Random isotopes in a harmonic chain of fused hexagons: the zero-point energy

Atoms of mass 1 (A) and 1/2 (B) on the infinite chain of fused hexagons (two legs ABAB…, with rungs between the A sites) have one displacement x each. An A site (1/2 of all) has 2 leg bonds and 1 rung bond, and a B site has 2 leg bonds. A bond costs ½K(x_i − x_j)², with K = 1 (leg) and 1 (rung). Independently, with probability 2/3, each atom has its mass multiplied by 4.
Bound the quantum ground-state energy per atom, e, with ħ = 1.

Bounds and ranges, including those in percent, are rounded outwards (lower ends down, upper ends up). Gaps and other percentages come from the printed bounds.

Let ξ = 1 or 1/4 be the factor on an atom's inverse mass, so that ξ_k = ⟨ξᵏ⟩ = 1/2, 3/8, 11/32, 43/128, 171/512. With D the force-constant matrix in mass-weighted coordinates, e = ½ tr √D per atom. This is 0.86757 to 0.86762 if every ξ = 1, and 0.43378 to 0.43381 if every ξ = 1/4. It is jointly concave in the ξ's and, as a trace norm, jointly convex in their square roots. By Jensen's inequality, the uniform crystal with ξ = 1/2 gives e ≤ 0.6135, and that with ξ = 4/9 = ⟨√ξ⟩² gives e ≥ 0.5783. The latter is also the energy of two pure domains, up to rounding.

At most μ₀ = 1 mode per atom can have ω > 0. The moments μ_k = tr Dᵏ per atom are sums over closed walks on the atoms. Staying has the weight 3/m on A and 2/m on B, and stepping along a bond −K/m. Using one atom j times brings a factor ξ_j:
μ₁ = (7/2)ξ₁ = 7/4
μ₂ = (25/2)ξ₂ + (9/2)ξ₁² = 93/16
μ₃ = (91/2)ξ₃ + (93/2)ξ₁ξ₂ = 1559/64
μ₄ = (337/2)ξ₄ + 218ξ₁ξ₃ + (227/2)ξ₂² + 24ξ₁²ξ₂ = 28745/256
μ₅ = (1267/2)ξ₅ + (1955/2)ξ₁ξ₄ + 1055ξ₂ξ₃ + 200ξ₁²ξ₃ + 210ξ₁ξ₂² = 556767/1024

Now 2e sums ω over the modes, and μ_k sums ω²ᵏ. By Hölder's inequality, e ≤ ½√(μ₀μ₁) ≤ 0.6615 and e ≥ ½√(μ₁³/μ₂) ≥ 0.4801. Polynomials that are nonnegative for ω ≥ 0 and have no odd power beyond ω, summed over the modes, do better:
(ω − 1)²(ω − 2)²(ω² + 6ω + 11) = ω⁶ − 12ω⁴ + 75ω² − 108ω + 44 ≥ 0, so 216e ≤ 44μ₀ + 75μ₁ − 12μ₂ + μ₃, or e ≤ 0.6013.
ω(ω − 1.5)²(ω − 2)²(244ω³ + 1708ω² + 4309ω + 4116) = 244ω⁸ − 3194ω⁶ + 16155.25ω⁴ − 47655ω² + 37044ω ≥ 0, so 74088e ≥ 47655μ₁ − 16155.25μ₂ + 3194μ₃ − 244μ₄, or e ≥ 0.5385.

Such polynomials with n double roots need the moments up to μ_2n, and the best roots are Gauss nodes. The moments are exact, from an expansion in the fluctuations of ξ with the listed number of terms.
n | μ_2n/μ_(2n−1) | terms | e ≥ | e ≤ | gap/upper bound | seconds from n − 1 to n
2 | 4.61 | 86 | 0.548 | 0.600 | 8.7% | 0.001
3 | 5.00 | 315 | 0.5656 | 0.5903 | 4.2% | 0.001
4 | 5.22 | 1045 | 0.5724 | 0.5863 | 2.4% | 0.003
5 | 5.39 | 3244 | 0.5759 | 0.5847 | 1.5% | 0.007
6 | 5.51 | 9649 | 0.5775 | 0.5838 | 1.1% | 0.02
8 | 5.68 | 78244 | 0.5789 | 0.5826 | 0.64% | 0.2
10 | 5.79 | 593682 | 0.57978 | 0.58211 | 0.40% | 2
11 | 5.84 | 1594352 | 0.58007 | 0.58200 | 0.33% | 5
In all, 0.58007 ≤ e ≤ 0.58200.

The random mixture lies 0.2% to 0.7% above two pure domains, so zero-point motion strictly favours demixing. At other probabilities, with n = 10 or the domains for the lower bound:
probability | μ₁ | μ₂ | e ≥ | e ≤ | excess over domains
0.1 | 3.2375 | 15.178 | 0.82447 | 0.82614 | 0.02% to 0.24%
0.25 | 2.84375 | 12.541 | 0.76057 | 0.76250 | 0.1% to 0.5%
0.5 | 2.1875 | 8.3984375 | 0.65262 | 0.65486 | 0.2% to 0.7%
0.75 | 1.53125 | 4.5723 | 0.54318 | 0.54547 | 0.1% to 0.6%
0.9 | 1.1375 | 2.4284375 | 0.47715 (domains) | 0.47912 | at most 0.42%